Boundary terms in a cluster bound for the t–J model on a two-dimensional net with hexagons, 8-rings and five sites per cell at n = 2/5

Spin-½ electrons move on an infinite two-dimensional lattice with sites A, B, C, D and E in each cell, and the operators c are projected so that no site is doubly occupied. Each cell's bonds, with the far end's cell offset in brackets, are of four types:
  α: A–C, B–D
  β: A–E, E–B(1,0)
  γ: D–E, E–C(1,0)
  δ: A–B(0,1)
Coordination numbers are 3 for A and B, 2 for C and D, and 4 for E.

  H = Σ_bonds [−t T_ij + J(S_i·S_j − (1/4) n_i n_j)],

with T_ij = Σ_σ (c†_iσ c_jσ + h.c.), n_i = n_i↑ + n_i↓ and S_i the spin at i. Here t = 1 and J = 0.3. There are n = 2/5 electrons per site, or 2 per cell, and e is the ground-state energy per site.

Take the cluster E00 E01 A10 C10 E10 B11 D11, with sites numbered 1 to 7 in that order. Sites are named by position, so B10 is site B of cell (1,0). Which equalities between the means of equivalent operators raise its lower bound on e most, starting from equal weights?

Bounds are rounded outwards (lower ones down, upper ones up). Gaps and percentages come from the printed numbers.

Averaging a ground state over the lattice's symmetries keeps its energy and gives equivalent terms equal means. The equivalent sites are A ~ B and C ~ D. So if a cluster operator h has the same total coefficient, for each type of term, as one cell of H − μ Σ n_i, then 5e − 2μ = ⟨h⟩, which is at least the lowest level λ of h over all sectors of particle number and Sᶻ. Each bound has its own best μ, and a cluster's means refer to a mixture of the lowest states of h with the right density. The cluster has the bonds α 34 67, β 26 35, γ 14, δ 36. Equal weights give
  h = −(T_26 + T_34 + T_35 + T_36 + T_67) − 2 T_14 + 0.3(S_2·S_6 + S_3·S_4 + S_3·S_5 + S_3·S_6 + S_6·S_7) − 0.075(n_2 n_6 + n_3 n_4 + n_3 n_5 + n_3 n_6 + n_6 n_7) + 0.6 S_1·S_4 − 0.15 n_1 n_4 − μ[(n_3 + n_4 + n_6 + n_7) + (1/3)(n_1 + n_2 + n_5)],
and e ≥ −0.9686 at μ ≈ −0.89. The largest sector has 210 states. Some of the means that should agree are (uncertified)
  T_34 0.306, T_67 0.520;
  S_3·S_4 −0.055, S_6·S_7 −0.011;
  n_3 n_4 0.172, n_6 n_7 0.015;
  T_26 0.767, T_35 0.832;
  n_3 0.432, n_6 0.454;
  n_4 0.444, n_7 0.170;
  n_1 0.557, n_2 0.414, n_5 0.529.

Upper bounds come from trial states. Uncorrelated sites, filled at random, have energy −0.0168. A Fermi sea with one fixed spin direction on each site (a net spin of 0.20 per site) gives e ≤ −0.6948. Separate strips holding 13/14 of the bonds, in matrix-product states of bond dimension 120, give e ≤ −0.6984. A gap is the distance from a lower bound to −0.6984, relative to the energy −0.0168 + 0.6984 = 0.6816 gained over the uncorrelated sites.

If operators F and G are equivalent in the lattice, a multiple of F − G may be added to h, and the best one forces ⟨F⟩ = ⟨G⟩. We write S_ij = ½ c†_i σ c_j + h.c. (σ being the Pauli matrices). For the five types of operator whose means disagree most, among simple ones on up to three orbitals, imposing just the most violated relation gives
  n_4 T_35 − n_7 T_26, with mean 0.336: e ≥ −0.9366;
  T_27 − T_45, with mean 0.289: e ≥ −0.9592;
  n_4 − n_7, with mean 0.274: e ≥ −0.9467;
  T_57 − T_24, with mean 0.269: e ≥ −0.9647;
  n_4 n_5 − n_2 n_7, with mean 0.215: e ≥ −0.9459.
Each step below makes such trials and keeps the best, reoptimizing all coefficients. An arrow is a translation, and ~ another symmetry.
step | F | G | their sites | ⟨F⟩, ⟨G⟩ before | both after | lower bound | its rise as a share of the starting gap
1 | n_4 T_35 | n_7 T_26 | C10 A10 E10 ~ D11 E01 B11 | 0.365, 0.029 | 0.207 | −0.9366 | 12%
2 | T_37 | T_46 | A10 D11 ~ C10 B11 | 0.489, 0.091 | 0.186 | −0.9208 | 5.8%
3 | S_5·S_24 | S_2·S_57 | E10 E01 C10 ~ E01 E10 D11 | −0.013, −0.147 | −0.032 | −0.9129 | 2.9%
4 | n_1 | n_5 | E00 → E10 | 0.599, 0.405 | 0.578 | −0.9090 | 1.4%
5 | n_6 | n_3 | B11 ~ A10 | 0.451, 0.310 | 0.376 | −0.9026 | 2.4%
6 | T_27 | T_45 | E01 D11 ~ C10 E10 | 0.470, 0.338 | 0.375 | −0.9001 | 0.9%
7 | n_5 T_36 | n_2 T_36 | E10 A10 B11 ~ E01 A10 B11 | 0.221, 0.146 | 0.187 | −0.8991 | 0.4%
8 | n_4 | n_7 | C10 ~ D11 | 0.371, 0.316 | 0.347 | −0.8971 | 0.7%
9 | n_3 T_45 | n_6 T_27 | A10 C10 E10 ~ B11 E01 D11 | 0.129, 0.072 | 0.130 | −0.8958 | 0.5%

Steps 1, 2, 3, 6, 7 and 9 bring in operators that h did not contain. Rounded to three decimals, the final certificate, at μ = −1.273, adds to h
  0.46(n_4 T_35 − n_7 T_26) + 0.161(T_37 − T_46) + 0.102(S_5·S_24 − S_2·S_57) + 0.384(n_1 − n_5) + 0.34(n_6 − n_3) + 0.375(T_27 − T_45) + 0.13(n_5 T_36 − n_2 T_36) + 0.587(n_4 − n_7) + 0.233(n_3 T_45 − n_6 T_27).
With 0, 1, 2, … electrons the lowest levels are about 0.00, −1.43, −1.933, −1.933, −1.933, −0.93, 1.73, 4.81. The proved minimum gives e ≥ [−1.9330 − 1.273 × 2]/5 = −0.8958.

Optimizing the weights of H's terms imposes 10 relations and gives −0.9030. Whole families add to that:
family | more relations | lower bound | share of that gap closed
+ S_k·S_ij | 30 | −0.8934 | 4.7%
+ n_k T_ij | 30 | −0.8940 | 4.4%
+ T_ij | 4 | −0.8948 | 4.0%
+ n_k S_i·S_j | 30 | −0.8961 | 3.4%
+ n_k n_i n_j | 10 | −0.8978 | 2.5%
+ n_i n_j | 4 | −0.8991 | 1.9%
+ S_i·S_j | 4 | −0.9008 | 1.1%
+ the families on up to two orbitals together | 12 | −0.8945 | 4.2%
+ the families on up to three orbitals together | 112 | −0.8924 | 5.2%
The single families' largest mismatches at the optimized weights are S_5·S_24 −0.015 against S_2·S_57 −0.115; n_2 T_56 0.266 against n_5 T_23 0.129; T_27 0.560 against T_45 0.341; n_7 S_2·S_5 −0.010 against n_4 S_2·S_5 −0.039; n_2 n_4 n_5 0.097 against n_2 n_5 n_7 0.062; n_4 n_5 0.188 against n_2 n_7 0.139; S_2·S_4 0.026 against S_5·S_7 −0.018.
The last row took 17 s from a warm start, and the nine chosen relations reach 96% of its gain over their starting point.

The gap 0.1940 of the best bound splits among the terms of H by the difference of their uncertified means:
term | coefficient per site | mean in the bound | in the best trial state | part of the gap
T_ij on α bonds | −0.4 | 0.406 | 0.633 | −0.091
S_i·S_j on α bonds | 0.12 | −0.055 | −0.012 | 0.005
T_ij on β bonds | −0.4 | 0.762 | 0.468 | 0.118
T_ij on γ bonds | −0.4 | 0.814 | 0.477 | 0.135
T_ij on δ bonds | −0.2 | 0.381 | 0.232 | 0.030
Seven smaller terms, not listed, make up −0.003.

Result: −0.8924 ≤ e ≤ −0.6984, a gap of 28%. The lower bound comes from adding the families on up to three orbitals together, by a separate certificate that is not shown.